The Jordan–Wigner solution of a cluster–Ising model in a field on a pentagon

Each site has a spin ½ with Pauli matrices X, Y, Z, and a string is a product of these. Enclose the lowest eigenvalue E₀ of
  (a) H = −X₁Z₂X₃ − X₂Z₃X₄ − X₃Z₄X₅ − X₁X₄Z₅ − Z₁X₂X₅ + 2X₁X₂ + 2X₂X₃ + 2X₃X₄ + 2X₄X₅ + 2X₁X₅ − Z₁ − Z₂ − Z₃ − Z₄ − Z₅
  (b) H = −X₁Z₂X₃ − X₂Z₃X₄ − X₃Z₄X₅ − X₁X₄Z₅ − Z₁X₂X₅ + X₁X₂ + X₂X₃ + X₃X₄ + X₄X₅ + X₁X₅ − Z₁ − Z₂ − Z₃ − Z₄ − Z₅
  (c) H = X₁Z₂X₃ + X₂Z₃X₄ + X₃Z₄X₅ + X₁X₄Z₅ + Z₁X₂X₅ − 3X₁X₂ − 3X₂X₃ − 3X₃X₄ − 3X₄X₅ − 3X₁X₅ − 2Z₁ − 2Z₂ − 2Z₃ − 2Z₄ − 2Z₅

Bounds, including intermediate ones, are rounded outwards (lower ones down, upper ones up). Percentages come from the rounded numbers as printed.

(a) Let aⱼ = Z₁⋯Zⱼ₋₁Xⱼ and bⱼ = Z₁⋯Zⱼ₋₁Yⱼ, which all anticommute and square to 1. The parity Π = Z₁Z₂Z₃Z₄Z₅ commutes with H. Then X₁Z₂X₃ = ia₃b₁, X₂Z₃X₄ = ia₄b₂, X₃Z₄X₅ = ia₅b₃, X₁X₄Z₅ = −ia₁b₄Π, Z₁X₂X₅ = −ia₂b₅Π, X₁X₂ = ia₂b₁, X₂X₃ = ia₃b₂, X₃X₄ = ia₄b₃, X₄X₅ = ia₅b₄, X₁X₅ = −ia₁b₅Π, Z₁ = −ia₁b₁, Z₂ = −ia₂b₂, Z₃ = −ia₃b₃, Z₄ = −ia₄b₄, Z₅ = −ia₅b₅. So H = Σ Mⱼₖ iaⱼbₖ in each sector. Rotating the a's and the b's separately makes M diagonal, so the levels are Σ ±ε over its singular values ε. The level −Σε has Π = sign det M, and each change of a sign flips Π.

For Π = 1, M = [[1, 0, 0, 1, −2], [2, 1, 0, 0, 1], [−1, 2, 1, 0, 0], [0, −1, 2, 1, 0], [0, 0, −1, 2, 1]] and MMᵀ = [[6, 0, −1, 1, 0], [0, 6, 0, −1, 1], [−1, 0, 6, 0, −1], [1, −1, 0, 6, 0], [0, 1, −1, 0, 6]], with characteristic polynomial x⁵ − 30x⁴ + 355x³ − 2070x² + 5945x − 6724 = (x − 4)(x² − 13x + 41)². Its roots x = ε² give
  ε² = 4, so ε = 2
  ε² = 13/2 − √5/2, so 2.319 < ε < 2.32, twice
  ε² = 13/2 + √5/2, so 2.76 < ε < 2.761, twice
As det M = −82, the lowest mode must be excited. The lowest level is at least −2.32 − 2.32 − 2.761 − 2.761 + 2 = −8.162 and at most −8.158.

For Π = −1, M = [[1, 0, 0, −1, 2], [2, 1, 0, 0, −1], [−1, 2, 1, 0, 0], [0, −1, 2, 1, 0], [0, 0, −1, 2, 1]] and MMᵀ = [[6, 0, −1, −1, 0], [0, 6, 0, −1, −1], [−1, 0, 6, 0, −1], [−1, −1, 0, 6, 0], [0, −1, −1, 0, 6]], with characteristic polynomial x⁵ − 30x⁴ + 355x³ − 2070x² + 5945x − 6724 = (x − 4)(x² − 13x + 41)². Its roots x = ε² give
  ε² = 4, so ε = 2
  ε² = 13/2 − √5/2, so 2.319 < ε < 2.32, twice
  ε² = 13/2 + √5/2, so 2.76 < ε < 2.761, twice
As det M = 82, the lowest mode must be excited. The lowest level is at least −2.32 − 2.32 − 2.761 − 2.761 + 2 = −8.162 and at most −8.158.

So −8.162 ≤ E₀ ≤ −8.158, and these bounds do not separate the two parities. The term-by-term bound, −20, is 145% deeper than this lower bound.

(b) For Π = 1, M = [[1, 0, 0, 1, −1], [1, 1, 0, 0, 1], [−1, 1, 1, 0, 0], [0, −1, 1, 1, 0], [0, 0, −1, 1, 1]] and MMᵀ = [[3, 0, −1, 1, 0], [0, 3, 0, −1, 1], [−1, 0, 3, 0, −1], [1, −1, 0, 3, 0], [0, 1, −1, 0, 3]], with characteristic polynomial x⁵ − 15x⁴ + 85x³ − 225x² + 275x − 121 = (x − 1)(x² − 7x + 11)². Its roots x = ε² give
  ε² = 1, so ε = 1
  ε² = 7/2 − √5/2, so 1.543 < ε < 1.544, twice
  ε² = 7/2 + √5/2, so 2.148 < ε < 2.149, twice
As det M = −11, the lowest mode must be excited. The lowest level is at least −1.544 − 1.544 − 2.149 − 2.149 + 1 = −6.386 and at most −6.382.

For Π = −1, M = [[1, 0, 0, −1, 1], [1, 1, 0, 0, −1], [−1, 1, 1, 0, 0], [0, −1, 1, 1, 0], [0, 0, −1, 1, 1]] and MMᵀ = [[3, 0, −1, −1, 0], [0, 3, 0, −1, −1], [−1, 0, 3, 0, −1], [−1, −1, 0, 3, 0], [0, −1, −1, 0, 3]], with characteristic polynomial x⁵ − 15x⁴ + 85x³ − 225x² + 275x − 121 = (x − 1)(x² − 7x + 11)². Its roots x = ε² give
  ε² = 1, so ε = 1
  ε² = 7/2 − √5/2, so 1.543 < ε < 1.544, twice
  ε² = 7/2 + √5/2, so 2.148 < ε < 2.149, twice
As det M = 11, the lowest mode must be excited. The lowest level is at least −1.544 − 1.544 − 2.149 − 2.149 + 1 = −6.386 and at most −6.382.

So −6.386 ≤ E₀ ≤ −6.382, and these bounds do not separate the two parities. The term-by-term bound, −15, is 135% deeper than this lower bound.

(c) For Π = 1, M = [[2, 0, 0, −1, 3], [−3, 2, 0, 0, −1], [1, −3, 2, 0, 0], [0, 1, −3, 2, 0], [0, 0, 1, −3, 2]] and MMᵀ = [[14, −9, 2, −2, 9], [−9, 14, −9, 2, −2], [2, −9, 14, −9, 2], [−2, 2, −9, 14, −9], [9, −2, 2, −9, 14]], with characteristic polynomial x⁵ − 70x⁴ + 1535x³ − 11570x² + 13585x − 4356 = (x − 36)(x² − 17x + 11)². Its roots x = ε² give
  ε² = 36, so ε = 6
  ε² = 17/2 − 7√5/2, so 0.82 < ε < 0.821, twice
  ε² = 17/2 + 7√5/2, so 4.04 < ε < 4.041, twice
As det M = 66, no mode need be excited. The lowest level is at least −0.821 − 0.821 − 4.041 − 4.041 − 6 = −15.724 and at most −15.720.

For Π = −1, M = [[2, 0, 0, 1, −3], [−3, 2, 0, 0, 1], [1, −3, 2, 0, 0], [0, 1, −3, 2, 0], [0, 0, 1, −3, 2]] and MMᵀ = [[14, −9, 2, 2, −9], [−9, 14, −9, 2, 2], [2, −9, 14, −9, 2], [2, 2, −9, 14, −9], [−9, 2, 2, −9, 14]], with characteristic polynomial x⁵ − 70x⁴ + 1535x³ − 10850x² + 24025x = x(x² − 35x + 155)². Its roots x = ε² give
  ε² = 0, so ε = 0
  ε² = 35/2 − 11√5/2, so 2.28 < ε < 2.281, twice
  ε² = 35/2 + 11√5/2, so 5.458 < ε < 5.459, twice
As det M = 0, a zero mode fixes the parity at no cost. The lowest level is at least −2.281 − 2.281 − 5.459 − 5.459 = −15.48 and at most −15.476.

So −15.724 ≤ E₀ ≤ −15.720, and the ground state has Π = 1. The term-by-term bound, −30, is 91% deeper than this lower bound.